The transverse-field Ising model on an 8-site fragment of the face-centred cubic lattice, at Γ = 3

With Pauli matrices on 8 sites, H = C − Γ Σ Xᵢ and C = Σ J ZᵢZⱼ over 15 bonds:
J = −1 on 1–2, 1–4, 2–4, 2–5, 2–6, 2–7, 2–8, 3–5, 3–7, 4–6, 4–8, 5–7, 5–8, 6–8, 7–8
Bound the lowest energy E₀.

Bounds are rounded outwards (lower ones down, upper ones up), and the values g(b) are rounded down before they are summed. Errors come from the printed bounds.

C is least, −15, in 2 configurations, such as all up. So −15 − 8×3 = −39 ≤ E₀ ≤ −24, the energy with every X = 1. Give each site half of its bonds' energy, of size at most ½Σ|J|. Xᵢ anticommutes with that, so E₀ ≥ −2×√(3² + 1²) − √(3² + 1.5²) − 3×√(3² + 2²) − √(3² + 2.5²) − √(3² + 3²) ≥ −28.644.

No off-diagonal element is positive, so E₀ ≥ min Hψ/ψ over configurations, for any ψ > 0 (Barta). Take ψ = r^(C/2) with r = 0.835. If flipping site i raises C by 2bᵢ, then Hψ/ψ = Σ g(bᵢ) with g(b) = −b/2 − 3×0.835ᵇ, which is at least −4.017 at b = 6, −3.718 at 5, −3.459 at 4, −3.247 at 3, −3.092 at 2, −3.005 at 1, −3 at 0, −3.093 at −1, −3.303 at −2, −3.654 at −3, −4.172 at −4, −4.891 at −5, −5.852 at −6. The worst configuration at each value of C:
C | configurations | down spins of the worst | Hψ/ψ
−15 | 2 | {} | g(6) + g(5) + 3g(4) + g(3) + 2g(2) ≥ −27.543
−11 | 4 | {3} | g(6) + g(5) + g(4) + g(3) + 3g(2) + g(−2) ≥ −27.02
−9 | 2 | {6} | 3g(4) + g(3) + 3g(2) + g(−3) ≥ −26.554
−7 | 16 | {4} | 3g(4) + g(3) + g(2) + g(1) + g(0) + g(−4) ≥ −26.893
−5 | 12 | {1…7} | g(4) + 5g(2) + g(1) + g(−5) ≥ −26.815
−3 | 28 | {2} | g(3) + 4g(2) + g(1) + g(0) + g(−6) ≥ −27.472
−1 | 40 | {1,2,4,5,6,7} | g(4) + 2g(2) + g(1) + 2g(0) + g(−2) + g(−5) ≥ −26.842
1 | 62 | {2,3} | g(3) + g(2) + g(1) + 3g(0) + g(−2) + g(−6) ≥ −27.499
3 | 68 | {2,4,5,6,7} | g(2) + g(1) + 3g(0) + 2g(−2) + g(−5) ≥ −26.594
5 | 16 | {2,3,4} | g(1) + 2g(0) + g(−1) + 3g(−2) + g(−4) ≥ −26.179
7 | 6 | {1,4,5,6,7} | 2g(0) + g(−1) + 3g(−2) + g(−3) + g(−4) ≥ −26.828
So Barta's bound is E₀ ≥ −27.543.

The eigenvector certifies −26.00908 ≤ E₀ ≤ −26.00907. It has mean X ≈ 0.87, and weight ≈ 0.14 on the 2 minima of C. Optimized Barta and Rayleigh bounds, with sizes counted after symmetry, and errors from that upper end relative to the 2.00907 that it gains below −24:
  log ψ ∝ C (1 parameter): −27.520 (75%) and −25.938 (3.5%)
  a weight per bond (12 parameters): −27.051 (52%) and −25.944 (3.2%)
  + ZᵢZⱼ at distance 2 (19 parameters): −26.568 (28%) and −26.0002 (0.44%)
  + all ZᵢZⱼ (22 parameters): −26.430 (21%) and −26.0019 (0.36%)
  + any function of each bᵢ (34 parameters): −26.082 (3.6%) and −26.00872 (0.017%)
Minimizing ⟨H⟩ subject only to ⟨O†O⟩ ≥ 0 needs no enumeration. It gives −26.239 (11%; 73 moments) with O spanned by 1 and single Paulis, −26.239 (11%; 167 moments) with bond ZZ too and −26.0114 (0.12%; 897 moments, 0.5 s) with all bond strings.

The two simple lower bounds at other fields, each retuned:
Γ | anticommutation ≥ | r | Barta ≥ | E₀ ≤
0.25 | −15.16 | 0.53 | −15.26 | −15.07
1 | −17.20 | 0.679 | −17.12 | −16.21
10 | −81.56 | 0.949 | −80.90 | −80.41